Blume–Capel model on the trellis lattice, with J₁, J₂, J₂′, J₃, h and D

The infinite trellis lattice has sites (0,0), (0,1), repeated with periods (2,0) and (1,2), with metric R² = x² + 3y². Each site has a spin S = 0 or ±1, and H = Σ J SᵢSⱼ + Σ D Sᵢ² − Σ h Sᵢ, counting each pair once, with couplings labelled by symmetry class.

class | R² | example | pairs per site
1 | 3 | (0,0) to (0,1) | 1/2
2 | 4 | (1,−1) to (0,0) | 1
2′ | 4 | (0,0) to (2,0) | 1
3 | 7 | (0,0) to (2,1) | 1

Bound the ground-state energy per site, E₀, for (J₁, J₂, J₂′, J₃, h, D) = (−6, 1, 4, −1, 7, 1), (5, 3, 3, 1, 11, 4), (3, 2, 1, −1, 8, 1) and (3, −1, 1, 1, 5, 1).

With spatial averages M = ⟨S⟩, Q = ⟨S²⟩ and C = ⟨SᵢSⱼ⟩, the energy per site is E = (1/2)J₁C₁ + J₂C₂ + J₂′C₂′ + J₃C₃ − hM + DQ. An inequality that holds in every state of a small cluster can be averaged over all the cluster's symmetry images. That makes it a linear constraint on these moments in any configuration, periodic or not. Below, a, b, c, … are the values on a cluster's sites, in order, and brackets give the classes of their pairs. Each step adds a constraint that the last optimum violates, and minimizes E again. The steps were picked from a wider search, with the final certificate known.

For (−6, 1, 4, −1, 7, 1), E = −7M + Q − 3C₁ + C₂ + 4C₂′ − C₃. Term by term, E ≥ −16 at the moments (M, Q, C₁, C₂, C₂′, C₃) = (1, 0, 1, −1, −1, 1).
On the site a (0,0), the integer N = a has ⟨N⟩ = M and ⟨N²⟩ = Q, so N(N−1) ≥ 0 gives L₁ = −M + Q ≥ 0. It was −1 at the last optimum; now linear programming gives E ≥ −15 at (1, 1, 1, −1, −1, 1).
On (0,0), (2,0) [in class 2′], (a+b)(a+b−1) ≥ 0 gives L₂ = −M + Q + C₂′ ≥ 0. It was −1; now E ≥ −11 at (1, 1, 1, −1, 0, 1).
On (1,−1), (0,0) [in class 2], (a+b−1)(a+b−2) ≥ 0 gives L₃ = 1 − 3M + Q + C₂ ≥ 0. It was −2; now E ≥ −9 at (1, 1, 1, 1, 0, 1).
On the sites of L₂, −a − b + ab ≥ −1 in all 3² states, so L₄ = 1 − 2M + C₂′ ≥ 0. It was −1; now E ≥ −8 at (1/4, 3/4, 1, −1, −1/2, 1).
On (0,0), (0,1) [in class 1], (a−b)(a−b−1) ≥ 0 gives L₅ = Q − C₁ ≥ 0. It was −1/4, but (0, 1, 1, −1, −1, 1) still reaches −8.
On the right triangle a (0,0), b (2,0), c (0,1) [ac in class 1; ab in 2′; bc in 3], (3a+b−3c)(3a+b−3c−1) ≥ 0 gives L₆ = −M + 19Q − 18C₁ + 6C₂′ − 6C₃ ≥ 0. It was −11; now E ≥ −58/9 at (1/3, 1, 1, −1, −1/3, −2/9).
On the sites of L₃, −a − b + ab ≥ −1 in all 3² states, so L₇ = 1 − 2M + C₂ ≥ 0. It was −2/3; now E ≥ −37/6 at (0, 1, 1, −1, −1, −5/6).
On (1,−1), (0,0), (2,0) [ab, ac in 2; bc in 2′], (a+b+c)(a+b+c−1) ≥ 0 gives L₈ = −3M + 3Q + 4C₂ + 2C₂′ ≥ 0. It was −3; now E ≥ −52/9 at (1/3, 1, 1, −1/3, −1/3, −2/9).
On the sites of L₆, ab − ac − bc ≥ −1 in all 3³ states, so L₉ = 1 − C₁ + C₂′ − C₃ ≥ 0. It was −1/9; now E ≥ −17/3 at (1/3, 1, 1, −1/3, −1/3, −1/3).
The certificate is E + 17/3 = (25/9)L₄ + (2/3)L₅ + (5/9)L₇ + (1/9)L₈ + L₉ + (4/3)(1 − C₁), in which no term is negative. From above, a search of periodic cells suggests S = −1 where x ≡ 0 mod 3; otherwise S = +1 (6-site cell). Per cell SᵢSⱼ sums to 3 over 3, −2 over 6, −2 over 6 and −2 over 6 pairs, which matches the optimum, so E₀ = −17/3.
Relative to the ordering energy (a uniformly random configuration’s energy minus this one’s), 2/3 + 17/3 = 19/3, the gap went 163%, 147%, 84%, 53%, 37%, 37%, 12%, 7.9%, 1.8%, 0, and dropping one constraint reopens it to 37% (L₄), 0.36% (L₅), 4.0% (L₇), 5.3% (L₈) or 1.8% (L₉). For general couplings the multipliers are (5J₂′ + 5J₃ + 2h − 4J₂)/9 on L₄, (h + 3D − 2J₂ − 2J₂′ − 2J₃)/3 on L₅, (J₂ − 8J₂′ − 8J₃ + 4h)/9 on L₇, (2J₂ + 2J₂′ + 2J₃ − h)/9 on L₈, −J₃ on L₉ and (4J₂ + 4J₂′ + 10J₃ − 3J₁ − 2h − 6D)/6 on (1 − C₁). Varying h alone, the proof holds for 23/4 ≤ h ≤ 8. Above 8 the structure is beaten by S = +1 everywhere, with moments (1, 1, 1, 1, 1, 1).

For (5, 3, 3, 1, 11, 4), E = −11M + 4Q + (5/2)C₁ + 3C₂ + 3C₂′ + C₃. With L₁ to L₉, E ≥ −7 at (1/2, 1/2, −1, 0, 0, −1).
On the sites of L₅, (a+b)(a+b−1) ≥ 0 gives L₁₀ = −M + Q + C₁ ≥ 0. It was −1; now E ≥ −9/2 at (1/2, 1/2, 0, 0, 0, −1).
On the sites of L₈, (a+b+c−1)(a+b+c−2) ≥ 0 gives L₁₁ = 2 − 9M + 3Q + 4C₂ + 2C₂′ ≥ 0. It was −1; now E ≥ −13/3 at (1/3, 1, −2/3, −1/3, −1/3, −1).
On the sites of L₅, −a − b + ab ≥ −1 in all 3² states, so L₁₂ = 1 − 2M + C₁ ≥ 0. It was −1/3; now E ≥ −49/12 at (1/3, 2/3, −1/3, −1/12, −1/3, −1).
On the sites of L₈, −a − 2b − 2c + b² + c² + ab + ac + 2bc ≥ −1 in all 3³ states, so L₁₃ = 1 − 5M + 2Q + 2C₂ + 2C₂′ ≥ 0. It was −1/6; now E ≥ −31/8 at (1/4, 3/4, −1/2, −1/8, −1/2, −1).
On the rectangle a (0,0), b (2,0), c (0,1), d (2,1) [ac, bd in 1; ab, cd in 2′; ad, bc in 3], N = a+b+c+d has ⟨N⟩ = 4M and ⟨N²⟩ = 4Q + 4C₁ + 4C₂′ + 4C₃, so (N−1)(N−2) ≥ 0 gives L₁₄ = 1 − 6M + 2Q + 2C₁ + 2C₂′ + 2C₃ ≥ 0. It was −3; now E ≥ −5/2 at (1/3, 2/3, −1/3, −1/6, −1/6, 1/3).
The certificate is E + 5/2 = (1/4)L₈ + (1/2)L₁₀ + (1/4)L₁₁ + L₁₂ + (1/2)L₁₃ + (1/2)L₁₄. Take S = −1 where x + 3y ≡ 0 mod 6; S = 0 for 1, 5; otherwise S = +1 (12-site cell). Per cell SᵢSⱼ sums to −2 over 6, −2 over 12, −2 over 12 and 4 over 12 pairs, which matches the optimum, so E₀ = −5/2.
Relative to the ordering energy, 8/3 + 5/2 = 31/6, the gap went 87%, 39%, 35%, 31%, 27%, 0, and dropping one constraint reopens it to 9.7% (L₈), 3.2% (L₁₀), 1.9% (L₁₁), 6.5% (L₁₂), 1.6% (L₁₃) or 27% (L₁₄). As C₂ = −1/6 + (5/12)L₈ − (1/2)L₁₀ + (1/12)L₁₁ + (1/2)L₁₂ − (1/2)L₁₃, any configuration within ε of E₀ has −1/6 − ε ≤ C₂ ≤ −1/6 + (5/3)ε.

For (3, 2, 1, −1, 8, 1), E = −8M + Q + (3/2)C₁ + 2C₂ + C₂′ − C₃. With L₁ to L₁₄, E ≥ −25/6 at (2/3, 2/3, 1/3, 1/3, 1/3, 1).
On a (0,0), b (0,1), c (2,1), d (−1,2), e (1,2), add these lines, whose means follow the arrows:
  −3(a + b + d + e) → −12M
  5a² + 4c² + b² + d² + e² → 12Q
  2ab → 2C₁
  4ce + 2(bd + be) → 8C₂
  2de → 2C₂′
  −8ac → −8C₃
  2ad − 2ae → 0, in a further class 5, with R² = 13
Over 3⁵ states the least sum is −2, so L₁₅ = 1 − 6M + 6Q + C₁ + 4C₂ + C₂′ − 4C₃ ≥ 0. It was −1; now E ≥ −4 at (3/4, 3/4, 1/2, 1/2, 1/2, 1).
The certificate is E + 4 = (5/6)L₄ + (4/3)L₇ + (4/3)L₁₂ + (1/6)L₁₅ + (1/3)(1 − C₃). Take S = −1 at (0,0), (2,1); otherwise S = +1, with periods (4,0), (2,4) (8-site cell). Per cell SᵢSⱼ sums to 0 over 4, 0 over 8, 0 over 8 and 8 over 8 pairs, and the moments are (1/2, 1, 0, 0, 0, 1), so E₀ = −4.
Relative to the ordering energy, 2/3 + 4 = 14/3, the gap went 3.6%, 0, and dropping one constraint reopens it to 1.5% (L₄), 7.7% (L₇), 21% (L₁₂) or 3.6% (L₁₅). The simpler choice of S = 0 where 2x − y ≡ 0, 1 mod 6; otherwise S = +1 (6-site cell) has moments (2/3, 2/3, 1/3, 1/3, 1/3, 1/2), so the certificate's nonzero terms are L₁₅ = 1 and 1 − C₃ = 1/2, and it lies (1/6)·1 + (1/3)·(1/2) = 1/3 above the lower bound.

For (3, −1, 1, 1, 5, 1), E = −5M + Q + (3/2)C₁ − C₂ + C₂′ + C₃. With L₁ to L₁₅, E ≥ −3 at (1, 1, 1, 1, 1, −1/2).
On (0,0), (2,1) [in class 3], (a+b)(a+b−1) ≥ 0 gives L₁₆ = −M + Q + C₃ ≥ 0. It was −1/2; now E ≥ −11/4 at (3/4, 3/4, 1/2, 1, 1/2, 0).
On the sites of L₁₆, −a − b + ab ≥ −1 in all 3² states, so L₁₇ = 1 − 2M + C₃ ≥ 0. It was −1/2; now E ≥ −21/8 at (5/8, 5/8, 1/4, 1, 1/4, 1/4).
On a (1,−1), b (0,0), c (2,0), d (0,1), e (2,1), f (1,2), add:
  −4(b + c + d + e) → −16M
  b² + c² + d² + e² → 4Q
  2(bd + ce) → 4C₁
  −(ab + ac + df + ef) → −4C₂
  2(bc + de) → 4C₂′
  2(be + cd) → 4C₃
Over 3⁶ states the least sum is −6, so L₁₈ = 3 − 8M + 2Q + 2C₁ − 2C₂ + 2C₂′ + 2C₃ ≥ 0. It was −5/4; now E ≥ −2 at (5/6, 5/6, 2/3, 1, 2/3, 2/3).
The certificate is E + 2 = (1/2)L₁₂ + (1/2)L₁₈. Take S = +1 where x + y ≡ 0 mod 2; otherwise S = 0 (4-site cell). Per cell SᵢSⱼ sums to 0 over 2, 2 over 4, 2 over 4 and 0 over 4 pairs, and the moments are (1/2, 1/2, 0, 1/2, 1/2, 0), so E₀ = −2.
Relative to the ordering energy, 2/3 + 2 = 8/3, the gap went 38%, 28%, 23%, 0, and dropping one constraint reopens it to 17% (L₁₂) or 23% (L₁₈). The simpler choice of S = +1 everywhere has moments (1, 1, 1, 1, 1, 1), so the certificate's nonzero term is L₁₈ = 1, and it lies (1/2)·1 = 1/2 above the lower bound.

The searches whose results were kept took 0.5 s.